Freezing one spin at a time: a lower bound for a 10-site piece of the square lattice in the Hubbard model

The sites, with one orbital each, lie on a square grid:

     1
 2   3   4   5
         6   7   8
             9  10

The 11 nearest-neighbour bonds are 2–3–4–5, 6–7–8, 9–10, 1–3, 4–6, 5–7, 7–9 and 8–10. The Hamiltonian is H = −t Σ hᵢⱼ + U Σ nᵢ↑nᵢ↓, where hᵢⱼ = Σσ (c†ᵢσ cⱼσ + h.c.) hops along a bond. Here t = 1 and U = 4, so energies are in units of t.

We bound E₀, the lowest energy of this finite lattice model with eight electrons, from below using only 10×10 matrices.

Bounds are rounded outwards (lower ones down, upper ones up), unless marked “about”. Gaps and percentages come from the printed numbers.

The one-electron levels are ±2.515, ±1.832, ±1.148 and 0 (four times), so eight free electrons leave an open shell, with two in the four orbitals at 0. Minimizing the one-body part and the interaction separately gives about −10.99. From above, the best determinant found, with Sᶻ = 1, gives −6.302 and a Lanczos vector of spin 1 over 44,100 determinants gives E₀ ≤ −7.300, a correlation energy of 0.998.

Every multiplet has a state with four electrons of each spin. Write H = H↑ + H↓, where H↑ has the up spins' one-body terms and half of the interaction. The down electrons don't move in H↑ (a Falicov–Kimball model), so its minimum is found by freezing them on four sites, raising those by 2, and filling the lowest four levels. H↓ has the same minimum. There are 210 patterns, in 83 symmetry classes, and all were bounded in interval arithmetic in <0.01 s. These are the lowest eight and the highest two. A bond is cut if just one of its ends holds a frozen electron.

frozen on | equivalent patterns | bonds cut | moving electrons there | energy ≥
{1, 5, 6, 8} | 4 | 7 | 0.37 | −4.2779
{1, 5, 8, 9} | 4 | 7 | 0.38 | −4.2750
{1, 2, 5, 10} | 2 | 6 | 0.34 | −4.2377
{1, 2, 5, 6} | 1 | 6 | 0.38 | −4.2354
{1, 2, 8, 9} | 1 | 6 | 0.39 | −4.2348
{1, 2, 8, 10} | 2 | 4 | 0.33 | −4.2264
{1, 2, 5, 8} | 4 | 6 | 0.34 | −4.2129
{1, 2, 4, 5} | 2 | 5 | 0.38 | −4.1985
{4, 5, 6, 7} | 1 | 3 | not unique | −3.3590
{3, 4, 7, 10} | 1 | 10 | not unique | −3.2005

With {1, 5, 6, 8} frozen, the filled levels are −2.017, −1.616, −0.645 and 0, and the next is 0.730. Before rounding, the filled levels add up to the table's first energy, so E₀ ≥ 2×(−4.2779) = −8.5558. That closes 66% of the distance from −10.99 to the upper bound and leaves 126% of the correlation energy.

Nothing yet makes the frozen and the moving electrons share one density, as the two spins do at Sᶻ = 0 in any multiplet. Adding Σ wᵢ(nᵢ↑ − nᵢ↓) to H↑ and subtracting it from H↓ leaves H unchanged, and keeps the halves mirror images. A moving electron now pays wᵢ and a frozen one −wᵢ. The table gives mean densities per spin and site for the pattern above, each rounded on its own, and tuned values of w, with w₁ = 0.

equivalent sites | frozen | moving | trial state | w
1, 2 | 1/2 | 0.33 | 0.46 | 0
3 | 0 | 0.52 | 0.44 | 0.24
4 | 0 | 0.71 | 0.34 | 0.13
5, 6 | 1 | 0.13 | 0.30 | 0.04
7 | 0 | 0.72 | 0.34 | 0.16
8, 9 | 1/2 | 0.22 | 0.47 | 0.04
10 | 0 | 0.69 | 0.41 | 0.08

lowest patterns now | bonds cut | filled levels' sum ≥ | Σw over the pattern | energy ≥
{3, 5, 7, 8} | 7 | −3.5181 | 0.48 | −3.9981
{1, 3, 5, 8} | 6 | −3.6747 | 0.32 | −3.9947
{3, 5, 8, 10} | 7 | −3.5944 | 0.4 | −3.9944
{4, 5, 7, 8} | 5 | −3.6231 | 0.37 | −3.9931
{1, 5, 7, 10} | 7 | −3.7098 | 0.28 | −3.9898
{4, 5, 8, 10} | 5 | −3.6997 | 0.29 | −3.9897

So E₀ ≥ 2×(−3.9981) = −7.9962, and the gap shrinks by 45%, to 70% of the correlation energy. For other U and electron numbers N the same steps give:

U | N | a lowest pattern at w = 0 | bonds cut | E₀ ≥ | with tuned w | E₀ ≤ (determinant)
−4 | 8 | {3, 4, 7, 10} | 10 | −22.401 | −22.124 | −20.516
0.5 | 8 | {1, 2, 8, 9} | 6 | −10.548 | −10.442 | −10.279
2 | 8 | {1, 5, 8, 9} | 7 | −9.490 | −9.111 | −8.280
8 | 8 | {1, 2, 8, 10} | 4 | −7.633 | −7.023 | −4.747
16 | 8 | {1, 2, 8, 10} | 4 | −7.092 | −6.576 | −4.347
4 | 2 | {1} | 1 | −5.015 | −4.719 | −4.498
4 | 4 | {1, 2} | 2 | −8.361 | −7.765 | −7.007
4 | 6 | {1, 5, 8} | 5 | −9.480 | −8.735 | −7.484
4 | 10 | {3, 5, 6, 8, 9} | 11 | −6.633 | −6.633 | −4.814
4 | 12 | {1, 3, 4, 7, 8, 10} | 7 | −0.556 | 0.003 | 1.698
4 | 14 | {1, 3, 4, 5, 7, 8, 10} | 5 | 6.520 | 7.265 | 8.516